Local energies of the spin-1 Ising AB₂ chain with a field along x

Each cell n ∈ ℤ has spins aₙ, bₙ and cₙ of length 1 (ħ = 1), and

H = Σₙ [−aᶻₙbᶻₙ − aᶻₙcᶻₙ − bᶻₙaᶻₙ₊₁ − cᶻₙaᶻₙ₊₁ − 1.5 (aˣₙ + bˣₙ + cˣₙ)].

Bound the ground-state energy per cell, e, by Barta's inequality with Jastrow functions.

Bounds are rounded outwards (lower ones down, upper ones and ⟨H⟩ up). Gaps come from the printed bounds.

No off-diagonal element in the z basis is positive. The ground state is then nonnegative, so for any ψ > 0, e is an average of the local energy Hψ/ψ per cell over configurations, and at least its minimum. For spins of length s and z component m, put ψ = φ Π √binomial(2s, s + m). A step from m to m ± 1 then contributes s ∓ m in place of a square root. A pattern lists the sites in the order a₁, b₁, c₁, a₂, … and repeats. In patterns, +, 0 and − are m = 1, 0 and −1.

For φ = 1 the local energy is −8.5 on +++, −6.5 on ++0, −4.5 on ++− and −2.5 on +0−, and a search of all patterns finds nothing lower than −8.5.

For φ = Πₙ u^((aᶻₙ)² + (bᶻₙ)² + (cᶻₙ)²), lowering aᶻₙ multiplies φ by u^(−2aᶻₙ + 1); lowering bᶻₙ, by u^(−2bᶻₙ + 1); lowering cᶻₙ, by u^(−2cᶻₙ + 1) (with the values before the move).

pattern | local energy | at u = 3/2
+++ | −4 − 4.5u⁻¹ | −7.0000
++0 | −2 − 3u⁻¹ − 1.5u | −6.2500
++− | −4.5u⁻¹ | −3.0000
+00 | −1.5u⁻¹ − 3u | −5.5000
000 | −4.5u | −6.7500

Each piece of the local energy depends on at most three consecutive spins, so a configuration is a path through overlapping words, and the lowest is a cycle. The table shows a few, including the lowest from a search of them all, the pattern +++, so e ≥ −7.

For φ = Πₙ u^((aᶻₙ)² + (bᶻₙ)² + (cᶻₙ)²) v^(aᶻₙbᶻₙ + bᶻₙcᶻₙ + cᶻₙaᶻₙ₊₁), lowering aᶻₙ multiplies φ by u^(−2aᶻₙ + 1) v^(−cᶻₙ₋₁ − bᶻₙ); lowering bᶻₙ, by u^(−2bᶻₙ + 1) v^(−aᶻₙ − cᶻₙ); lowering cᶻₙ, by u^(−2cᶻₙ + 1) v^(−bᶻₙ − aᶻₙ₊₁).

pattern | local energy | at u = 4/3, v = 9/7
+++ | −4 − 4.5u⁻¹v⁻² | −6.0417
++0 | −2 − 3u⁻¹v⁻¹ − 0.75(uv⁻² + uv²) | −6.0080
++− | −3u⁻¹ − 1.5u⁻¹v² | −4.1097
+00 | −1.5(u⁻¹ + uv⁻¹ + uv) | −5.2520
+0+0+0 | −1 − 2.25u⁻¹ − 1.125(uv⁻² + uv²) | −6.0745

With words of three spins, the search finds no cycle below the pattern +0+0+0, so e ≥ −6.0745.

For φ = Πₙ u^((aᶻₙ)²) v^(aᶻₙbᶻₙ + aᶻₙcᶻₙ + bᶻₙaᶻₙ₊₁ + cᶻₙaᶻₙ₊₁) w^((bᶻₙ)² + (cᶻₙ)²) t^(bᶻₙcᶻₙ + cᶻₙbᶻₙ₊₁), lowering aᶻₙ multiplies φ by u^(−2aᶻₙ + 1) v^(−bᶻₙ₋₁ − cᶻₙ₋₁ − bᶻₙ − cᶻₙ); lowering bᶻₙ, by v^(−aᶻₙ − aᶻₙ₊₁) w^(−2bᶻₙ + 1) t^(−cᶻₙ₋₁ − cᶻₙ); lowering cᶻₙ, by v^(−aᶻₙ − aᶻₙ₊₁) w^(−2cᶻₙ + 1) t^(−bᶻₙ − bᶻₙ₊₁).

pattern | local energy | at u = 13/9, v = 13/10, w = 9/8, t = 9/8
+++ | −4 − 1.5u⁻¹v⁻⁴ − 3v⁻²w⁻¹t⁻² | −5.6103
++0 | −2 − 1.5(u⁻¹v⁻² + v⁻²w⁻¹) − 0.75(v⁻²wt⁻² + v²wt²) | −5.6026
++− | −1.5(u⁻¹ + v⁻²w⁻¹t² + v²w⁻¹t²) | −4.8889
+00 | −1.5(u⁻¹ + v⁻²w + v²w) | −4.8889
0++00+0−+0−00−−00−0+−0+0 | −0.75(w⁻¹t⁻¹ + w⁻¹t + w⁻¹t²) − 0.375(wt⁻² + wt² + uv⁻³ + uv⁻¹ + uv + uv³) | −5.61103

With words of five spins, the search finds no cycle below the pattern 0++00+0−+0−00−−00−0+−0+0, so e ≥ −5.6111.

A matrix-product state of bond dimension 16 gives e ≤ −5.358. Each row below optimizes one factor for every product of z components of its type and of even degree. Distances count places in the order above. The factors printed above were simplified, so a row of the same type can do better. A gap is the distance to −5.358 as a fraction of |e| ≈ 5.358.

products | factors | e ≥ | gap | some lowest patterns | ⟨H⟩ in ψ | time
one site | 3 | −6.925 | 29% | +++, 000 | −4.112 | 0.01 s
pairs, distance ≤ 1 | 6 | −6.060 | 13% | +++, +0+0+0, 0−0−0− | −4.637 | 0.01 s
pairs, distance ≤ 2 | 9 | −5.603 | 4.6% | +++, ++0, +0+ | −5.019 | 0.02 s
pairs, distance ≤ 3 | 12 | −5.572 | 4.0% | +++, ++0, +0+ | −5.058 | 0.05 s
pairs, distance ≤ 4 | 15 | −5.552 | 3.6% | ++0, +0+, 0−− | not computed | 0.7 s
degree ≤ 4, distance ≤ 1 | 9 | −6.024 | 12% | +++, 000, −−− | −4.640 | 0.01 s
degree ≤ 4, distance ≤ 2 | 24 | −5.488 | 2.4% | +++, ++0, +0+ | −5.121 | 0.1 s

So local energies and that state give −5.488 ≤ e ≤ −5.358. The lower bound comes from the optimized factors of the row “degree ≤ 4, distance ≤ 2”, by a separate certificate that is not printed. For comparison, locally translation-invariant density matrices on four spins give e ≥ −5.400 (0.04 s), a gap of 0.042, which is 3.1 times narrower than the 0.130 of local energies. Altogether, with those density matrices, −5.400 ≤ e ≤ −5.358.